Ground-state bootstrap of a double well coupled to three harmonic modes

On the whole of ℝ⁴, with ħ = 1, H = ½(p_x² + p_y² + p_z² + p_w²) + V and
  V = 0.25(x² − 1)² + 0.5(y − x²)² + 2z² + 0.5x²z² + (w − x²/2)².
Bound the ground energy E₀ on both sides.

Bounds, including derived ones, are rounded outwards (lower ones down, upper ones up). Widths, growth factors and percentages come from the printed numbers, and keep two significant digits.

Expanded, V = x⁴ + 0.5x²z² − x²y − x²w − 0.5x² + 0.5y² + 2z² + w² + 0.25. The ground state is invariant under z → −z and x → −x. The partial derivatives of V are
  V_x = 4x³ + xz² − 2xy − 2xw − x
  V_y = −x² + y
  V_z = x²z + 4z
  V_w = −x² + 2w
Stationarity, ⟨[H, O]⟩ = 0, gives
  O = xp_x: ⟨p_x²⟩ = 4⟨x⁴⟩ + ⟨x²z²⟩ − 2⟨x²y⟩ − 2⟨x²w⟩ − ⟨x²⟩
  O = yp_y: ⟨p_y²⟩ = −⟨x²y⟩ + ⟨y²⟩
  O = zp_z: ⟨p_z²⟩ = ⟨x²z²⟩ + 4⟨z²⟩
  O = wp_w: ⟨p_w²⟩ = −⟨x²w⟩ + 2⟨w²⟩
  O = p_y: −⟨x²⟩ + ⟨y⟩ = 0
  O = p_w: −⟨x²⟩ + 2⟨w⟩ = 0
So E₀ = ⟨ε⟩, with ε = 3x⁴ + 1.5x²z² − 2.5x²y − 2.5x²w − x² + y² + 4z² + 2w² + 0.25.

Every state has ⟨O†O⟩ ≥ 0, and the ground state also has ⟨O†[H, O]⟩ ≥ 0, as O cannot lower its energy. For O = ∂_x + W, with a polynomial W, these are ⟨P⟩ ≥ 0 and ⟨N⟩ ≥ 0, where
  P = xV_x + W² − W_x, N = ½V_xx − 2WV_x + 0.5|∇W|², and likewise in the other variables.

From below:
  O = ∂_x + 0.4x: P₁ = 4x⁴ + x²z² − 2x²y − 2x²w − 0.84x² − 0.4
  O = ∂_y + y − x²: P₂ = x⁴ − 3x²y + 2y² − 1
  O = ∂_z + 2z: P₃ = x²z² + 8z² − 2
  O = ∂_w + 1.4w − 0.7x²: P₄ = 0.49x⁴ − 2.96x²w + 3.96w² − 1.4
  ε − 0.5P₁ − 0.5P₂ − 0.5P₃ − 0.5P₄ = 0.255x⁴ + 0.5x²z² − 0.02x²w − 0.58x² + 0.02w² + 2.65
This equals 2.3 + 0.5x²z² + vᵀGv, where the positive pivots of G's Gaussian elimination show that it is a sum of squares:
  v = (w, x², 1), G = [0.02, −0.01, 0; −0.01, 0.255, −0.29; 0, −0.29, 0.35], pivots ≈ 0.020, 0.25, 0.014
Hence E₀ ≥ 2.3.

From above:
  O = ∂_x + 4.3x: N₅ = −34.4x⁴ − 8.6x²z² + 17.2x²y + 17.2x²w + 14.6x² + 0.5z² − y − w + 8.745
  O = ∂_y + y: N₆ = 2x²y − 2y² + 1
  O = ∂_z + 2.5z: N₇ = −5x²z² + 0.5x² − 20z² + 5.125
  O = ∂_w + 1.4w: N₈ = 2.8x²w − 5.6w² + 1.98
  −ε − 0.0966N₅ − 0.534N₆ − 0.203N₇ − 0.373N₈ + 0.117V_y + 0.087V_w = 0.32304x⁴ + 0.34576x²z² − 0.22952x²y − 0.20592x²w − 0.71586x² + 0.068y² + 0.0117z² + 0.0888w² + 0.2136y + 0.2706w − 3.407682
This equals −3.86 + 0.0117z² + 0.34576x²z² + vᵀGv:
  v = (w, y, x², 1), G = [0.0888, 0, −0.10296, 0.1353; 0, 0.068, −0.11476, 0.1068; −0.10296, −0.11476, 0.32304, −0.35793; 0.1353, 0.1068, −0.35793, 0.452318], pivots ≈ 0.089, 0.068, 0.010, 0.035
Hence E₀ ≤ 3.86.

Give weight 1 to x and z and weight 2 to y, w and each momentum. Both conditions, for all O up to a total weight, and stationarity, for products of two such O, form a semidefinite program in the moments. Its least and greatest ⟨H⟩ bound E₀, and its duals are checked exactly. The width between the bounds is relative to the zero-point energy, E₀ − min V ≈ 2.87.

constraints | free moments | lower | upper | width | seconds
⟨V⟩ with position moments only | 14 | 0 | none | — | 0.1
weight 2, without ⟨O†[H, O]⟩ ≥ 0 | 11 | 2.32 | none | — | 0.1
weight 2 (12 operators) | 11 | 2.32 | 3.76 | 0.50 | 0.2
weight 3 (28 operators) | 36 | 2.8674 | 2.956 | 0.031 | 0.5
weight 4 (72 operators) | 87 | 2.873447 | 2.87370 | 8.8×10⁻⁵ | 4
weight 5 (144 operators) | 226 | 2.8735154 | 2.87351718 | 6.2×10⁻⁷ | 61

Trial states give E₀ ≤ 2.924 (Hartree product) and E₀ ≤ 2.8735171 (20 oscillator states a variable). The bootstrap's upper bound passes the first at weight 4.

With constraints left out at weight 4, each bound's distance from the opposite end of the best interval, [2.8735154, 2.8735171], grows by the factor in brackets:

restriction | lower | upper
momenta appear in no product | 2.844 (×420) | 3.49 (×3300)
no product of two momenta | 2.87262 (×13) | 2.8748 (×7.0)
no O above weight 2 mixes three variables | 2.873446 (×1.0) | 2.87372 (×1.1)
no O of weight 4 acts on x | 2.8684 (×73) | 2.942 (×370)
no O of weight 4 acts on z | 2.87334 (×2.5) | 2.8754 (×10)

The same constraints bound other means. The further columns are uncertified.

mean of | certified at weight 4 | a loose optimum at weight 2, without ⟨O†[H, O]⟩ ≥ 0 | Hartree product state
y | [0.42320, 0.42354] | 1.18 | 0.38
w | [0.21160, 0.21177] | 0.59 | 0.19
x² | [0.42320, 0.42354] | 1.18 | 0.38
y² | [0.72892, 0.72918] | 1.89 | 0.64
z² | [0.23832, 0.23834] | 0.25 | 0.24
w² | [0.41477, 0.41484] | 0.70 | 0.39
x²y² | [0.40051, 0.40098] | not fixed | 0.24
z²w² | [0.09819, 0.09822] | not fixed | 0.093
yw | [0.11786, 0.11799] | 0.70 | 0.071

The covariance of x² and y² is in [0.09167, 0.09251], so they are correlated. A Gaussian with variances 0.33, 0.5, 0.24 and 0.35, centred at (0, 0.33, 0, 0.17), gives E₀ ≤ 2.9565, above the best upper bound by 2.9% of the zero-point energy. The harmonic approximation min V + ½Σω, with min V ≈ 0 and ω ≈ 0.51, 1.29, 2.24, 3.01, gives 3.525, which is provably too high.